Bounds on the spin states of a linear bridge between formally t₂g⁴ and t₂g⁵ ions

The cluster has eight orbitals and 13 electrons, with model parameters in eV:
- ions A and B: orbitals xz, yz and xy at ε = −25, with xy raised by 0.3; U = 8, J = 1
- ligand L: orbitals x and y at ε = −6; U = 4, J = 1.2
Each atom has Σ εᵢnᵢ + U Σ nᵢ↑nᵢ↓, plus Kanamori's (U − 5J/2)nᵢnⱼ − 2J Sᵢ·Sⱼ + J(c†ᵢ↑c†ᵢ↓cⱼ↓cⱼ↑ + h.c.) for each pair of its orbitals. The hopping −t Σσ (c†ᵢσ cⱼσ + h.c.) has t = 0.6 for A(xz)–L(x), A(yz)–L(y), B(xz)–L(x) and B(yz)–L(y).

E(S) is this finite model's lowest energy with total spin S, measured from −141.4 eV, the rounded minimum without hopping. Which spin is lowest, and how much of the Hilbert space does a proof need?

Bounds are rounded outwards (lower ones down, upper ones up). Unless stated otherwise, differences and percentages come from the printed numbers, and those marked ≤ are rounded up.

Write n(s) for an atom with n electrons and spin s. The atomic multiplets used below are
- A and B: 4(1) at −64.7; 4(0) at −62.7; 5(1/2) at −64.7
- L: 3(1/2) at −12; 4(0) at −12

Sort the states of spin S into classes by the multiplet on each atom, merging classes that differ by a symmetry of the bond pattern. If a state's parts have lengths xₖ, then ⟨H⟩ ≥ Σ fₖxₖ² − 2Σ τₖₗxₖxₗ, where fₖ is class k's atomic energy and τₖₗ, for l < k, is the norm of the hopping between two classes. So this comparison matrix's lowest eigenvalue bounds E(S) from below. H also conserves the parity of the electron count in each of {A(xz), L(x), B(xz)}, {A(yz), L(y), B(yz)}, A(xy) and B(xy), so each parity sector can have its own matrix, and E(S) is at least the least of their bounds. Numerically a lowest state lies in (odd, even, odd, odd) for S = 1/2 and 3/2. There the matrix has three classes for S = 1/2 and two classes for S = 3/2.

class | A L B | f | τ to earlier rows, S = 1/2 | τ to earlier rows, S = 3/2 | x² at the bound, S = 3/2 | true weight
1 | 5(1/2) 3(1/2) 5(1/2) | 0 | – | – | 0.500 | 0.500
2 | 5(1/2) 4(0) 4(1) | 0 | 0.735 to 1 | 0.849 to 1 | 0.500 | 0.500
3 | 5(1/2) 4(0) 4(0) | 2 | 0.735 to 1 | no such state | – | –

With their entries unrounded, the matrices' lowest eigenvalues are at least −0.8362 and −0.8486. Next, keep all states below a cut in f. Alone they give an upper bound. Keeping their coupling to the rest, whose own block is replaced by floors from its comparison matrix, gives a lower bound. For S = 3/2 the cuts keep 36 and 36 of 56 states. The last row is a verified diagonalization, and the others took 0.4 s in all.

method | E(1/2) | E(3/2)
classes by charge alone | ≥ −1.358 | ≥ −1.162
classes by multiplet | ≥ −1.173 | ≥ −0.849
classes by multiplet and parity | ≥ −1.045 | ≥ −0.849
cut at 1 eV | [−0.817, −0.734] | [−0.849, −0.848]
cut at 3 eV | [−0.769, −0.768] | [−0.849, −0.848]
all states | [−0.7681, −0.7680] | [−0.8486, −0.8485]

For S = 3/2 the multiplet bound in the sector shown is tight to 10⁻⁶ eV before rounding. The ground state is a quartet, and the doublet is 80.4 to 80.6 meV higher. Given its upper bound, the rows down to the cut at 1 eV already exclude the other spin shown. Comparing the bounds by multiplet and parity with each other would wrongly favour S = 1/2.

With every hopping scaled, the bound by multiplet and parity and a numerical eigenvector give these brackets.

factor | E(1/2) | E(3/2) | width/|E(3/2)|
0.25 | [−0.1916, −0.1863] | [−0.21214, −0.21213] | ≤0.01%
0.5 | [−0.397, −0.377] | [−0.42427, −0.42426] | ≤0.01%
1.5 | [−1.932, −1.300] | [−1.42167, −1.42166] | ≤0.01%
2 | [−3.084, −2.067] | [−2.05915, −2.05914] | ≤0.01%